Quantum bond vibrations in a C₂₂H₁₄⁻ skeleton with five six-membered rings

In a Su–Schrieffer–Heeger model without Coulomb terms, 23 π electrons in all, each of spin ½, move on 22 carbon atoms, bonded along 1–2–3–4–5–6–7–8–9–10–11–12–13–14–1, 4–13, 6–11, 7–18–17–16–15–8, 16–22–21–20–19–17. The one-electron matrix h has −t on each of the 26 bonds, and each t is the coordinate of its own untruncated oscillator, with the potential (t − 1)²/κ and the quantum ω. In units of an unstrained bond's hopping, κ = 0.6 and ω = 0.1. Enclose the ground energy E, counted from the free oscillators' zero-point energy.

Bounds are rounded outwards (lower ones down, upper ones up), and both terms of a bond's energy are rounded so as to lower it. The tables' gaps come from the printed numbers.

At t = 1, det(x + h) = (x − 1)²(x + 1)²(x − 2)(x + 2)(x⁸ − 10x⁶ − x⁵ + 29x⁴ + 3x³ − 28x² − 2x + 5)(x⁸ − 10x⁶ + x⁵ + 29x⁴ − 3x³ − 28x² + 2x + 5). The occupied Hückel levels are −2.515, −2.284, −2.000, −1.597, −1.504, −1.289, −1.235, −1.000, −1.000, −0.521, −0.437, 0.437, the last singly, which before rounding give −30.326. A Lewis structure that doubles 1–14, 2–3, 4–13, 5–6, 7–18, 8–15, 9–10, 11–12, 16–22, 17–19, at t = 1.6, gives E ≤ −10·2.6 = −26.

At any geometry the electrons' energy is at least −tr|X| + μ, with X = h − μ, and tr|X| ≤ tr(A + XA⁻¹X)/2 for every matrix A > 0. That is quadratic in the t's, so H lies above a set of softened harmonic oscillators. For μ = 0 and a diagonal A, each atom adds −A/2. A bond gains −ct², with c the mean of 1/A on its two atoms, and its ground energy is −c/(1 − κc) + (ω/2)(√(1 − κc) − 1).
A = 2.1, as in McClelland's bound, gives E ≥ −22·1.05 − 26(0.6667 + 0.0078) = −40.637. Better, take A = 2 on the 14 atoms with two bonds and 2.4 on the eight atoms with three bonds:
seven bonds of type 2–2: c = 1/2, 1 − κc = 7/10, energy −0.7143 − 0.0082
14 bonds of type 2–3: c = 11/24, 1 − κc = 29/40, energy −0.6322 − 0.0075
five bonds of type 3–3: c = 5/12, 1 − κc = 3/4, energy −0.5556 − 0.0067
So E ≥ −(14·2 + 8·2.4)/2 − 7·0.7225 − 14·0.6397 − 5·0.5623 = −40.4248.

From above, relaxing the bonds to t = 1 + κp, with p the bond order, moves the levels to −3.35, −3.07, −2.70, −2.18, −2.06, −1.77, −1.68, −1.37, −1.32, −0.78, −0.62, 0.62, at an elastic cost of 5.418. From the unrounded levels, that determinant gives E ≤ −35.729, and mixing in states with one phonon and one electron–hole pair gives E ≤ −35.810 (30 ms). The tables give upper minus lower bound relative to the upper bound's gain over Hückel, here 5.484. The choice A = |X|, with μ at the Fermi level, makes the inequality exact at one geometry, but here μ lies on the half-filled level, so |X| is singular. The first two rows are worked above, and the last bound is a separate certificate with a full matrix A.
A | E ≥ | gap
a number | −40.637 | 88%
by number of bonds | −40.4248 | 84%
optimized (20 ms) | −36.274 | 8.5%

The optimized A leaves frequencies of 0.50 to 0.85 times ω. Against the determinant it loses 0.545, 29% of that in the potential's minimum and 71% in zero-point energy, while the phonon admixture gains 0.081. Uncertified:
bonds | relaxed t | mean t in the lower bound
1–2, 20–21 | 1.35 | 1.35
1–14, 21–22 | 1.44 | 1.43
2–3, 19–20 | 1.42 | 1.42
3–4, 17–19 | 1.34 | 1.33
4–5, 17–18 | 1.32 | 1.33
4–13, 16–17 | 1.30 | 1.30
5–6, 7–18 | 1.41 | 1.39
6–7 | 1.24 | 1.25
6–11, 7–8 | 1.29 | 1.29
8–9, 10–11 | 1.32 | 1.30
8–15, 11–12 | 1.34 | 1.36
9–10 | 1.41 | 1.44
12–13, 15–16 | 1.36 | 1.35
13–14, 16–22 | 1.31 | 1.32

one change | range of relaxed t | E ≥, optimized A | E ≤ | gap
ω = 0.03 | as above | −35.972 | −35.755 | 4.0%
ω = 0.3 | as above | −36.954 | −35.943 | 18%
ω = 0.5 | as above | −37.547 | −36.052 | 26%
ω = 1 | as above | −38.887 | −36.267 | 44%
κ = 0.1 | 1.04 to 1.07 | −31.372 | −31.241 | 14%
κ = 0.2 | 1.08 to 1.14 | −32.368 | −32.156 | 12%
κ = 0.3 | 1.12 to 1.22 | −33.352 | −33.071 | 10%
κ = 1.2 | 1.44 to 1.91 | −42.081 | −41.288 | 7.2%
κ = 1.5 | 1.52 to 2.16 | −44.993 | −44.032 | 7.0%